Casimir bounds for a Heisenberg magnet in a field on an infinite decorated chain of four sites per cell

Site i has spin sᵢ and spin vector Sᵢ (ħ = 1). H is the sum of h over all shifts of the site numbers by multiples of 4. Enclose the ground-state energy per cell, e₀, for
  h = S₁·S₄ + S₁·S₆ + S₂·S₃ + S₂·S₄ + S₂·S₆ + S₃·S₄ + S₃·S₅ + S₃·S₈ − 8(S₁ᶻ + S₂ᶻ + S₃ᶻ + S₄ᶻ), with spin 2 on site 1; 3/2 on sites 2, 3 and 4

Bounds are rounded outwards (lower ones down, upper ones up). Percentages come from the rounded numbers as printed.

Giving each term its own lowest eigenvalue, e₀ ≥ −337/4. Larger blocks can do better, and the addition of angular momenta solves some of them. Translates of a term count as the same term.

Two groups of sites whose spins add up to p and q have, at total spin S, a scalar product of at least [S(S+1) − p(p+1) − q(q+1)]/2. When a block's field μ equals one of its allowed values of S, S(S+1)/2 − μS is least there. Allowing single bonds to take shares of the field, write h as the sum of the left sides in
  S₅·S₃ − (5/2)(S₃ + S₅)ᶻ ≥ (35/4 − 6 − 15/4)/2 − 25/4 = −27/4
  (1/2)[S₁·S₄ − (5/2)(S₁ + S₄)ᶻ] ≥ (1/2)[(35/4 − 6 − 15/4)/2 − 25/4] = −27/8
  (1/2)[S₁·S₄ − (7/2)(S₁ + S₄)ᶻ] ≥ (1/2)[(63/4 − 6 − 15/4)/2 − 49/4] = −37/8
  S₁·S₆ − (5/2)(S₁ + S₆)ᶻ ≥ −27/4
  (1/2)[S₆·S₂ − (S₂ + S₆)ᶻ] ≥ (1/2)[(2 − 2·(15/4))/2 − 1] = −15/8
  (1/2)[S₆·S₂ − 2(S₂ + S₆)ᶻ] ≥ (1/2)[(6 − 2·(15/4))/2 − 4] = −19/8
  (1/2)[S₂·S₃ − (S₂ + S₃)ᶻ] ≥ −15/8
  (1/2)[S₂·S₃ − 2(S₂ + S₃)ᶻ] ≥ −19/8
  S₂·S₄ − (S₂ + S₄)ᶻ ≥ (2 − 2·(15/4))/2 − 1 = −15/4
  S₃·S₄ − 2(S₃ + S₄)ᶻ ≥ (6 − 2·(15/4))/2 − 4 = −19/4
  S₃·S₈ − 2(S₃ + S₈)ᶻ ≥ −19/4
The shared terms add up: −1·(5/2) − (1/2)·(5/2) − (1/2)·(7/2) − 1·(5/2) = −8 for S₁ᶻ; −1·(5/2) − 1/2 − (1/2)·2 − 1·2 − 1·2 = −8 for S₃ᶻ; 1/2 + 1/2 = 1 for S₁·S₄, S₂·S₆, S₂·S₃; −(1/2)·(5/2) − (1/2)·(7/2) − 1 − 1·2 − 1·2 = −8 for S₄ᶻ; −1·(5/2) − (1/2)·2 − (1/2)·4 − 1/2 − (1/2)·2 − 1 = −8 for S₂ᶻ. So e₀ ≥ −173/4 = −43.25.

If the spins of two groups of sites add up to p ≥ q, the scalar product of their spin vectors is at least −q(p + 1). Allowing stars (a site with some of its neighbours), write h as the sum of the left sides in
  S₅·S₃ − (5/2)(S₃ + S₅)ᶻ ≥ −27/4
  S₁·S₄ − (5/2)(S₁ + S₄)ᶻ ≥ −27/4
  (1/2)[S₁·S₆ − (5/2)(S₁ + S₆)ᶻ] ≥ −27/8
  (1/2)[S₁·S₆ − (7/2)(S₁ + S₆)ᶻ] ≥ −37/8
  (1/2)[S₆·S₂ − 2(S₂ + S₆)ᶻ] ≥ −19/8
  (3/4)[S₂·S₃ − 2(S₂ + S₃)ᶻ] ≥ (3/4)[(6 − 2·(15/4))/2 − 4] = −57/16
  (3/4)[S₂·S₄ − 2(S₂ + S₄)ᶻ] ≥ −57/16
  S₃·S₄ − 2(S₃ + S₄)ᶻ ≥ −19/4
  S₃·S₈ − 2(S₃ + S₈)ᶻ ≥ −19/4
  (1/4)S₆·(S₂ + S₇ + S₈ + S₁₀) ≥ −(1/4)·(3/2)·7 = −21/8
Here −1·(5/2) − 1·(5/2) − (1/2)·(5/2) − (1/2)·(7/2) = −8 for S₁ᶻ; −1·(5/2) − (3/4)·2 − 1·2 − 1·2 = −8 for S₃ᶻ, S₄ᶻ; 1/2 + 1/2 = 1 for S₁·S₆; −(1/2)·(5/2) − (1/2)·(7/2) − (1/2)·4 − (3/4)·2 − (3/4)·2 = −8 for S₂ᶻ; 1/2 + (1/4)·2 = 1 for S₂·S₆; 3/4 + 1/4 = 1 for S₂·S₃, S₂·S₄. So e₀ ≥ −345/8 = −43.125.

Over all pairs of a group with total spin S, Σ Sᵢ·Sⱼ = [S(S+1) − Σ sᵢ(sᵢ+1)]/2. Allowing fully connected groups, write h as the sum of the left sides in
  (1/2)[S₁·S₆ − (5/2)(S₁ + S₆)ᶻ] ≥ −27/8
  (1/2)[S₁·S₆ − (7/2)(S₁ + S₆)ᶻ] ≥ −37/8
  S₆·S₂ − (S₂ + S₆)ᶻ ≥ −15/4
  (1/2)[S₂·S₃ + S₂·S₄ + S₃·S₄ − (5/2)(S₂ + S₃ + S₄)ᶻ] ≥ (1/2)[(35/4 − 3·(15/4))/2 − 25/4] = −15/4
  (1/2)[S₂·S₃ + S₂·S₄ + S₃·S₄ − (7/2)(S₂ + S₃ + S₄)ᶻ] ≥ (1/2)[(63/4 − 3·(15/4))/2 − 49/4] = −5
  S₃·S₅ + S₃·S₈ + S₅·S₈ − 5(S₃ + S₅ + S₈)ᶻ ≥ (30 − 2·(15/4) − 6)/2 − 25 = −67/4
Here 1/2 + 1/2 = 1 for S₁·S₆, S₂·S₃, S₂·S₄, S₃·S₄; −(1/2)·(5/2) − (1/2)·(7/2) − 1·5 = −8 for S₁ᶻ, S₃ᶻ, S₄ᶻ; −(1/2)·(5/2) − (1/2)·(7/2) − 1·2 − (1/2)·(5/2) − (1/2)·(7/2) = −8 for S₂ᶻ. So e₀ ≥ −149/4 = −37.25. Allowing bipartite blocks (two groups with every bond between them) gains nothing.

For an upper bound, take the state, repeated every eight sites, with
  S₁₀ and S₅ + S₆ + S₁₁ (spin 5) coupled to spin 9/2 up, with scalar product −9/2 and ⟨S₅ᶻ⟩ = 102/55, ⟨S₆ᶻ⟩ = ⟨S₁₁ᶻ⟩ = 153/110, ⟨S₁₀ᶻ⟩ = −3/22
  S₁₂ᶻ = S₇ᶻ = S₈ᶻ = 3/2, S₉ᶻ = 2
In a group of sites at its largest spin p, Sᵢ acts as sᵢ/p times the group's spin, and an inner bond gives sᵢsⱼ. The moments follow from a rule: if spins p and q are coupled to total spin S with Sᶻ = S, the first has the mean z component [S(S+1) + p(p+1) − q(q+1)]/(2S + 2). A bond between separate factors of the state gives ⟨Sᵢᶻ⟩⟨Sⱼᶻ⟩. Two cells give e₀ ≤ [3 + 2·(153/110) − 27/20 + (−3/22)·(3/2) + (−3/22)·(153/110) + (153/110)·(3/2) + (153/110)·(102/55) + (153/110)·(3/2) + (102/55)·(3/2) − 9/5 + (153/110)·(3/2) + (153/110)·(3/2) − 27/20 + 9/4 + 3 + 9/4 − 8·11]/2 ≤ −32.9528.

Hence −37.25 ≤ e₀ ≤ −32.9528, a gap of 13% of the trial energy's depth below the spectrum's mean (at 0).